⁴⁶Ca in the f7/2–p3/2–p1/2–f5/2 shell model with a Gaussian force, spin 0

⁴⁶Ca is modelled as six neutrons outside an inert ⁴⁰Ca core, in the finite basis of the orbits 0f7/2, 1p3/2, 1p1/2 and 0f5/2 at ε = 0, 2.1, 4 and 6.5 MeV. They interact only through the force v exp(−r₁₂²/(0.8 b)²), for oscillator orbitals of length b, with v = −40 MeV in spin singlets and 0 MeV in triplets. Bound E, the lowest of the 137 levels with spin I = 0.

Bounds are rounded outwards (lower ones down, upper ones up). Gaps come from the printed numbers.

Some diagonal elements of the interaction V, in MeV:
f7/2–f7/2, J = 0, 2, 4, 6: −1.91, −0.66, −0.33, −0.22
f7/2–p3/2, J = 2…5: −0.97, −0.11, −0.35, 0
f7/2–p1/2, J = 3, 4: −0.04, −0.49
p3/2–p3/2, J = 0, 2: −1.57, −0.46
p3/2–p1/2, J = 1, 2: 0, −0.92
p1/2–p1/2, J = 0: −0.78
Between J = 0 pairs in f7/2, p3/2, p1/2, f5/2, V ≈ [−1.91, −0.68, −0.48, −1.66; −0.68, −1.57, −1.11, −0.59; −0.48, −1.11, −0.78, −0.42; −1.66, −0.59, −0.42, −1.43].

Average over all determinants of (f7/2)⁶. Pair counts times means of the unrounded V are 15·(−0.39499) for f7/2–f7/2. With Σε = 0, this centroid, taken without regard to spin, is −5.92.

H is the sum over 15 pairs of V + (ε₁ + ε₂)/5, whose lowest eigenvalues are at least −3.216 (J = 0), −1.742 (J = 2), −1.030 (J = 4) and −0.766 (J = 0). So E ≥ 15·(−3.216) ≥ −48.24. By Yang's bound one pair state holds at most 6·16/(2·20) = 12/5 pairs, so filling the multiplets gives E ≥ (12/5)·(−3.216) + 12·(−1.742) + (3/5)·(−1.030) ≥ −29.25.

Minimizing ⟨H⟩ over two-body density matrices that obey necessary conditions gives a lower bound. Coupled to good angular momentum, the matrix has 94 entries, with ⟨I²⟩ = 0. D, Q and G require ⟨O†O⟩ ≥ 0 for O = aa, a†a† and a†a, and T1 and T2 require ⟨O†O + OO†⟩ ≥ 0 for a†a†a† and a†a†a, in blocks labelled by the rank of O. Where a row's optimum clearly violates a block not yet imposed, one is named.
conditions | blocks, largest size | E ≥ | gap | violated eigenvalue | time
D | 7, 8 | −30.899 | 969% | G(1): −1.3 | 40 ms
DQ | 14, 8 | −30.899 | 969% | G(1): −1.3 | 60 ms
DG | 15, 13 | −8.428 | 7.3% | T2(3/2): −0.015 | 0.1 s
DQG | 22, 13 | −8.428 | 7.3% | T2(3/2): −0.015 | 0.1 s
+T1 | 31, 28 | −8.428 | 7.3% | T2(3/2): −0.015 | 0.3 s
+T2 | 41, 89 | −8.273 | 0.68% | – | 3 s
From above, seniority 0 (15 states, 10 ms) gives −8.167 and diagonalization (3,952 states, 0.3 s) gives −8.257. So −8.273 ≤ E ≤ −8.257 MeV, with the lower bound from the +T2 row, whose own certificate isn't printed. Gaps to that upper bound are shares of 2.337 MeV, the trial state's gain below the centroid.

In the trial state, the DQG certificate's squares make up its gap of 0.171 MeV (D 55%, G 45%). Of its 8 G blocks, these matter most. Listed, from unrounded values, are the lowest eigenvalue at the DQ optimum, the MeV lost if the block is dropped, its squares' value in the trial state, and the main transitions in its leading square (where that is well determined).
block | eigenvalue | loss | value | transitions
(1) | −1.27 | 4.4 | 0.02 | –
(3) | −1.27 | 0.65 | 0.03 | 22% f7/2→f7/2, 20% p1/2→f7/2, 17% p3/2→f7/2
(5) | −0.81 | 0.15 | 0.004 | 51% p3/2→f7/2, 46% f7/2→f7/2
(2) | −1.12 | 0.14 | 0.02 | 62% f5/2→f7/2, 20% p3/2→f7/2, 7% p1/2→p3/2
(4) | −0.81 | 0.021 | 0.01 | 76% f5/2→f7/2, 19% p1/2→f7/2

The orbits' occupations (uncertified), and the number of pairs in the fullest J = 0 state:
optimum | f7/2 | p3/2 | p1/2 | f5/2 | pairs
DQ | 3.05 | 1.27 | 0.50 | 1.18 | 8.95
DQG | 5.71 | 0.16 | 0.03 | 0.09 | 1.56
+T1 | 5.71 | 0.16 | 0.03 | 0.09 | 1.56
+T2 | 5.74 | 0.15 | 0.03 | 0.08 | 1.60
seniority 0 | 5.73 | 0.16 | 0.03 | 0.08 | 1.63
diagonalization | 5.74 | 0.15 | 0.03 | 0.08 | 1.61

The lowest level of each of these spins, with the same H, has these two lower bounds and upper bound:
I | DQG | +T2 | E ≤
0 | −8.43 | −8.28 | −8.25
2 | −8.30 | −8.13 | −6.88
4 | −7.94 | −7.63 | −6.45
6 | −7.25 | −6.69 | −6.34
8 | −5.99 | −4.72 | −3.30
10 | −3.81 | −1.71 | −0.54
Above the I = 0 level, I = 2 lies at 0.12 to 1.40, I = 4 lies at 0.62 to 1.83 and I = 6 lies at 1.56 to 1.94 MeV, and I = 8 and 10 lie above it too.